A lower bound from overlapping impurity models for 2,2′-bipyrrole in the Hubbard model

The molecule is C₈H₈N₂, with the SMILES c1c[nH]c(-c2ccc[nH]2)c1. Its 10 heavy atoms, numbered in that order, have one π orbital each, and the 11 bonds are 1–2–…–9, 1–10, 4–10 and 5–9. The Hamiltonian is H = −t Σ hᵢⱼ + Σ εᵢnᵢ + U Σ nᵢ↑nᵢ↓, where hᵢⱼ = Σσ (c†ᵢσ cⱼσ + h.c.) hops along a bond. Here t = 1 and U = 3, so energies are in units of t. The site energy εᵢ is −3 on nitrogens 3 and 9, and 0 elsewhere.

We bound E₀, the lowest energy of this finite lattice model with 12 π electrons, by writing H as small impurity models plus free electrons.

Bounds are rounded outwards (lower ones down, upper ones up). Gaps and their percentages come from the printed numbers.

The Hückel levels are −3.722, −3.556, −1.513, −1.347, −1, −0.332, 0.690, 1.301, 1.544 and 1.934, so 12 free electrons close a shell below a gap of 1.022. The best determinant found, which breaks spin symmetry with |n↑ − n↓| up to 0.58, gives −11.687 and a Lanczos vector of spin 0 over 44,100 determinants gives E₀ ≤ −12.730. The difference, 1.043, serves as the correlation energy.

Let P be the spin-summed density matrix of free electrons at a temperature τ, with the two-electron atoms 3 and 9 raised by U/2. For τ = 0.7, the best of seven tried for single atoms, the chemical potential is 0.29 and the occupations, each rounded from its full value, are 1.97, 1.96, 1.78, 1.77, 1.73, 1.41, 0.60, 0.33, 0.28 and 0.17. In P, atom i is tied to just one other orbital, its bath fᵢ ∝ Σ Pᵢⱼcⱼ over j ≠ i. Since 3n↑n↓ = 1.5(n − 1)² + 1.5(n − 1), we take from H, for each atom, the two-orbital piece 1.5(nᵢ − 1)² − vΣσ(c†ᵢσfᵢσ + h.c.) + a(nᵢ − 1) + b(Σσ f†ᵢσfᵢσ − 1), with fᵢ normalized. What remains has no interaction, and the lowest energies of all the parts add up to a lower bound, although the fᵢ overlap. A piece's lowest energy is taken over all electron numbers. Below, fᵢ is row i of 100P, rounded and without its smallest entries, for the first of the equivalent atoms; v, a and b are tuned; and the slack is the piece's mean in the symmetry-averaged trial state less its bound.

atoms | fᵢ ∝ | v | a | b | energy ≥ | slack
1, 7 | 52c₂ + 50c₁₀ − 11c₃ − 6c₄ − 3c₅ | 0.78 | −0.42 | −0.18 | −0.9876 | 0.063
2, 8 | 52c₁ + 39c₃ − 13c₄ − 6c₁₀ | 0.53 | −0.52 | −0.37 | −0.5533 | 0.064
3, 9 | 39c₂ + 36c₄ − 11c₁ − 11c₁₀ − 6c₅ − 3c₆ | 0.46 | −2.56 | −0.16 | −1.2595 | 0.016
4, 5 | 48c₁₀ + 43c₅ + 36c₃ − 13c₂ − 6c₁ − 6c₉ − 3c₇ | 0.66 | −0.45 | −0.2 | −0.7752 | 0.104
6, 10 | 50c₇ + 48c₅ − 11c₉ − 6c₈ − 5c₁₀ − 3c₃ | 0.56 | −0.7 | −0.39 | −0.6121 | 0.086

The 10 pieces add up to at least −8.3754. H's one-body matrix less theirs has eigenvalues e = −0.7467, −0.5436, 0.7129, 0.7856, 0.8261, 0.8282, 0.8292, 0.8888, 0.9747 and 1.3447, and the remainder is Σ e(n − 1) over those orbitals, plus Σεᵢ + (U/2)(12 − 10) = −3. With 12 electrons Σ e(n − 1) is at least −2.175, so E₀ ≥ −3 − 2.175 − 8.3754 = −13.5504. The 10 pieces' slacks add up to 0.666, which is 81% of the 0.8204 between this and the upper bound. The pieces take so much hopping that the gap at the Fermi level shrinks from 1.022 to almost nothing in the remainder.

With P unrounded, τ sets how far the baths reach. A piece can also be a bond with its baths (orthogonalized to it and each other), any one-body terms and tuned shares of U. Each bound is found and verified in about 0.3 s for atoms and 1.7 s for bonds, and gaps are shares of the correlation energy.

τ | neighbours' share of Σ Pᵢⱼ², i ≠ j | E₀ ≥ from 10 atoms | gap | E₀ ≥ from 11 bonds | gap
0.1 | 85% | −13.999 | 122% | −13.021 | 28%
0.2 | 86% | −13.914 | 114% | −13.015 | 27%
0.3 | 88% | −13.769 | 100% | −13.011 | 27%
0.5 | 92% | −13.585 | 82% | −12.998 | 26%
0.7 | 95% | −13.534 | 77% | −12.985 | 24%
1 | 97% | −13.556 | 79% | −12.973 | 23%
2 | 99% | −13.607 | 84% | −13.051 | 31%

At τ = 1, the 14 connected triples with their baths (up to six orbitals, 49 s) give E₀ ≥ −12.809, a gap of 7.6%. Without baths, the bounds and gaps are −16.938 (403%) for atoms, −15.402 (256%) for bonds, −13.742 (97%) for triples and −13.224 (47%) for connected sets of four. At best, −12.809 ≤ E₀ ≤ −12.730.